Euler–Rayleigh sums for a finite-range well in three dimensions

(a) A particle in three dimensions has H = p² − λv, with ħ = 1, v = 1/r + 1 for r < 1 and v = 0 beyond. Enclose the coupling λ₁ above which it has a negative level with angular momentum ℓ = 1. Also bound the next such coupling λ₂ with the same symmetry.
(b) As in (a), with v = 1/r + 2 in place of 1/r + 1.
(c) As in (a), with v = 1/r + 3 in place of 1/r + 1.

Bounds are rounded outwards (lower ones down, upper ones up). Gaps and percentages come from the rounded numbers as printed.

(a) Writing ψ = rYf(r), with Y a spherical harmonic, makes f a radial function in 5 dimensions, with ∇²f = f″ + 4f′/r and weight r⁴. At zero energy f ∝ 1/r³ outside, so f′(1) = −3f(1). The regular solution of −∇²f = λvf is Σ(−λ)ᵏfₖ, with f₀ = 1, and each rⁿ in vfₖ puts rⁿ⁺²/((n + 2)(n + 5)) into fₖ₊₁. With cₖ = fₖ(1) + fₖ′(1)/3, Σ(−λ)ᵏcₖ is entire of order ½ and equals Π(1 − λ/λⱼ). Newton's identities give sₖ = Σλⱼ⁻ᵏ, and sₖ^(−1/k) < λ₁ < sₖ₋₁/sₖ.

Order 1:
  f₁ = r/4 + r²/10
  c₁ = 1/3 + 1/6 = 1/2
  s₁ = c₁ = 1/2
so λ₁ ≥ 2.

Order 2:
  f₂ = r²/40 + 7r³/360 + r⁴/280
  c₂ = 1/24 + 7/180 + 1/120 = 4/45
  s₂ = c₁s₁ − 2c₂ = 1/4 − 8/45 = 13/180
so λ₁ ≥ 3.72 and λ₁ ≤ 6.93.

Order 3:
  f₃ = r³/720 + r⁴/630 + 29r⁵/50400 + r⁶/15120
  c₃ = 1/360 + 1/270 + 29/18900 + 1/5040 = 23/2800
  s₃ = c₁s₂ − c₂s₁ + 3c₃ = 13/360 − 2/45 + 69/2800 = 137/8400
so λ₁ ≥ 3.943 and λ₁ ≤ 4.429.

Order 4:
  f₄ = r⁴/20160 + r⁵/13440 + 109r⁶/2721600 + 97r⁷/10584000 + r⁸/1330560
  c₄ = 1/8640 + 1/5040 + 109/907200 + 97/3175200 + 1/362880 = 5939/12700800
  s₄ = c₁s₃ − c₂s₂ + c₃s₁ − 4c₄ = 137/16800 − 13/2025 + 23/5600 − 5939/3175200 = 12611/3175200
so λ₁ ≥ 3.983 and λ₁ ≤ 4.107.

So 3.983 ≤ λ₁ ≤ 4.107, a gap of 3.1% of λ₁ itself. Numerically (uncertified) λ₁ ≈ 3.9953. On the same scale the lower bounds 2.000, 3.720, 3.943 and 3.983 miss it by 50%, 6.9%, 1.3% and 0.31%, and the upper bounds 6.930, 4.429 and 4.107 by 73%, 11% and 2.8%.

Removing the first term from s₂, which works best, gives λ₂ ≥ (13/180 − 1/4.107²)^(−1/2) ≥ 8.7, against about 12.3 (uncertified).

(b) Order 1:
  f₁ = r/4 + r²/5
  c₁ = 1/3 + 1/3 = 2/3
  s₁ = c₁ = 2/3
so λ₁ ≥ 1.5.

Order 2:
  f₂ = r²/40 + 7r³/180 + r⁴/70
  c₂ = 1/24 + 7/90 + 1/30 = 11/72
  s₂ = c₁s₁ − 2c₂ = 4/9 − 11/36 = 5/36
so λ₁ ≥ 2.68 and λ₁ ≤ 4.8.

Order 3:
  f₃ = r³/720 + r⁴/315 + 29r⁵/12600 + r⁶/1890
  c₃ = 1/360 + 1/135 + 29/4725 + 1/630 = 677/37800
  s₃ = c₁s₂ − c₂s₁ + 3c₃ = 5/54 − 11/108 + 677/12600 = 1681/37800
so λ₁ ≥ 2.822 and λ₁ ≤ 3.124.

Order 4:
  f₄ = r⁴/20160 + r⁵/6720 + 109r⁶/680400 + 97r⁷/1323000 + r⁸/83160
  c₄ = 1/8640 + 1/2520 + 109/226800 + 97/396900 + 1/22680 = 2713/2116800
  s₄ = c₁s₃ − c₂s₂ + c₃s₁ − 4c₄ = 1681/56700 − 55/2592 + 677/56700 − 2713/529200 = 9679/635040
so λ₁ ≥ 2.846 and λ₁ ≤ 2.9178.

So 2.8460 ≤ λ₁ ≤ 2.9178, a gap of 2.5% of λ₁ itself. Numerically (uncertified) λ₁ ≈ 2.85241. On the same scale the lower bounds 1.5000, 2.6800, 2.8220 and 2.8460 miss it by 47%, 6.0%, 1.1% and 0.22%, and the upper bounds 4.8000, 3.1240 and 2.9178 by 68%, 9.5% and 2.3%.

Removing the first term from s₂, which works best, gives λ₂ ≥ (5/36 − 1/2.9178²)^(−1/2) ≥ 6.8, against about 9.42 (uncertified).

(c) Order 1:
  f₁ = r/4 + 3r²/10
  c₁ = 1/3 + 1/2 = 5/6
  s₁ = c₁ = 5/6
so λ₁ ≥ 1.2.

Order 2:
  f₂ = r²/40 + 7r³/120 + 9r⁴/280
  c₂ = 1/24 + 7/60 + 3/40 = 7/30
  s₂ = c₁s₁ − 2c₂ = 25/36 − 7/15 = 41/180
so λ₁ ≥ 2.09 and λ₁ ≤ 3.66.

Order 3:
  f₃ = r³/720 + r⁴/210 + 29r⁵/5600 + r⁶/560
  c₃ = 1/360 + 1/90 + 29/2100 + 3/560 = 119/3600
  s₃ = c₁s₂ − c₂s₁ + 3c₃ = 41/216 − 7/36 + 119/1200 = 1021/10800
so λ₁ ≥ 2.195 and λ₁ ≤ 2.41.

Order 4:
  f₄ = r⁴/20160 + r⁵/4480 + 109r⁶/302400 + 97r⁷/392000 + 3r⁸/49280
  c₄ = 1/8640 + 1/1680 + 109/100800 + 97/117600 + 1/4480 = 481/169344
  s₄ = c₁s₃ − c₂s₂ + c₃s₁ − 4c₄ = 1021/12960 − 287/5400 + 119/4320 − 481/42336 = 132779/3175200
so λ₁ ≥ 2.2113 and λ₁ ≤ 2.2608.

So 2.2113 ≤ λ₁ ≤ 2.2608, a gap of 2.2% of λ₁ itself. Numerically (uncertified) λ₁ ≈ 2.21554. On the same scale the lower bounds 1.2000, 2.0900, 2.1950 and 2.2113 miss it by 46%, 5.7%, 0.93% and 0.19%, and the upper bounds 3.6600, 2.4100 and 2.2608 by 65%, 8.8% and 2.0%.

Removing the first term from s₂, which works best, gives λ₂ ≥ (41/180 − 1/2.2608²)^(−1/2) ≥ 5.5, against about 7.63 (uncertified).